Random isotopes in a harmonic fishbone chain: the zero-point energy

Atoms of mass 1 on the infinite fishbone chain (a backbone of A sites, each with two B sites hanging from it) have one displacement x each. An A site (1/3 of all) has 2 backbone bonds and 2 side bonds, and a B site has 1 side bond. A bond costs ½K(x_i − x_j)², with K = 4 (backbone) and 1 (side), and each site has a tether 4x². Independently, with probability 1/5, each A atom has its mass multiplied by 4.
Bound the quantum ground-state energy per atom, e, with ħ = 1.

Bounds and ranges, including those in percent, are rounded outwards (lower ends down, upper ends up). Gaps and other percentages come from the printed bounds.

Let ξ = 1 or 1/4 be the factor on an A atom's inverse mass, so that ξ_k = ⟨ξᵏ⟩ = 0.85, 13/16, 0.803125, 205/256. With D the force-constant matrix in mass-weighted coordinates, e = ½ tr √D per atom. This is 1.695977 to 1.695978 if every ξ = 1, and 1.347600 to 1.347601 if every ξ = 1/4. It is jointly concave in the ξ's and, as a trace norm, jointly convex in their square roots. By Jensen's inequality, the uniform crystal with ξ = 0.85 gives e ≤ 1.6416, and that with ξ = 0.81 = ⟨√ξ⟩² gives e ≥ 1.6262. With Φ the force constants, D has the spectrum of D′ = √Φ M⁻¹ √Φ, which is linear in the ξ's. Raising one ξ lowers D′^(−1/2), and with it the slope of e in any other, so e is also concave in the probability. Two pure domains thus give e ≥ 4/5 × 1.695977 + 1/5 × 1.347600 ≥ 1.6263.

At most μ₀ = 1 mode per atom can have ω > 0. The moments μ_k = tr Dᵏ per atom are sums over closed walks on the atoms. Staying has the weight 18/m on A and 9/m on B, and stepping along a bond −K/m. Using one A atom j times brings a factor ξ_j:
μ₁ = 6 + 6ξ₁ = 11.1
μ₂ = 54 + (4/3)ξ₁ + 108ξ₂ + (32/3)ξ₁² = 150.59
μ₃ = 486 + 18ξ₁ + 36ξ₂ + 1944ξ₃ + 576ξ₁ξ₂ = 19917/8
μ₄ = 4374 + 216ξ₁ + (1304/3)ξ₂ + 864ξ₃ + (256/3)ξ₁ξ₂ + 34992ξ₄ + 13824ξ₁ξ₃ + (21248/3)ξ₂² + (1024/3)ξ₁²ξ₂ = 47997.6175

Now 2e sums ω over the modes, and μ_k sums ω²ᵏ. By Hölder's inequality, e ≤ ½√(μ₀μ₁) ≤ 1.6659 and e ≥ ½√(μ₁³/μ₂) ≥ 1.5068. Polynomials that are nonnegative for ω ≥ 0 and have no odd power beyond ω, summed over the modes, do better:
(ω − 3)²(ω − 5)²(ω² + 16ω + 79) = ω⁶ − 83ω⁴ + 3811ω² − 15360ω + 17775 ≥ 0, so 30720e ≤ 17775μ₀ + 3811μ₁ − 83μ₂ + μ₃, or e ≤ 1.6299.
ω(ω − 3)²(ω − 5)²(79ω³ + 1264ω² + 7201ω + 15360) = 79ω⁸ − 5597ω⁶ + 145549ω⁴ − 2066175ω² + 3456000ω ≥ 0, so 6912000e ≥ 2066175μ₁ − 145549μ₂ + 5597μ₃ − 79μ₄, or e ≥ 1.6144.

Such polynomials with n double roots need the moments up to μ_2n, and the best roots are Gauss nodes. The moments are exact, from an expansion in the fluctuations of ξ with the listed number of terms.
n | μ_2n/μ_(2n−1) | terms | e ≥ | e ≤ | gap/upper bound | seconds from n − 1 to n
2 | 19.3 | 191 | 1.6161 | 1.6293 | 0.81% | 0.003
3 | 22.5 | 586 | 1.6233 | 1.6271 | 0.23% | 0.003
4 | 23.6 | 1546 | 1.62583 | 1.62661 | 0.048% | 0.006
5 | 24.1 | 3682 | 1.626469 | 1.626562 | 0.0057% | 0.01
6 | 24.4 | 8372 | 1.626536 | 1.626557 | 0.0013% | 0.03
7 | 24.6 | 18272 | 1.626549 | 1.626556 | 0.00043% | 0.06
In all, 1.626549 ≤ e ≤ 1.626556.

The random mixture lies 0.015% to 0.016% above two pure domains, so zero-point motion strictly favours demixing. At other probabilities, with n = 13:
probability | μ₁ | μ₂ | e ≥ | e ≤ | excess over domains
0.1 | 11.55 | 162.235 | 1.661282 | 1.661283 | 0.008% to 0.009%
0.25 | 10.875 | 144.8125 | 1.609179 | 1.609180 | 0.018% to 0.019%
0.5 | 9.75 | 116.375 | 1.522182 | 1.522183 | 0.025% to 0.026%
0.75 | 8.625 | 88.6875 | 1.434989 | 1.434990 | 0.020% to 0.021%
0.9 | 7.95 | 72.435 | 1.382579 | 1.382580 | 0.010% to 0.011%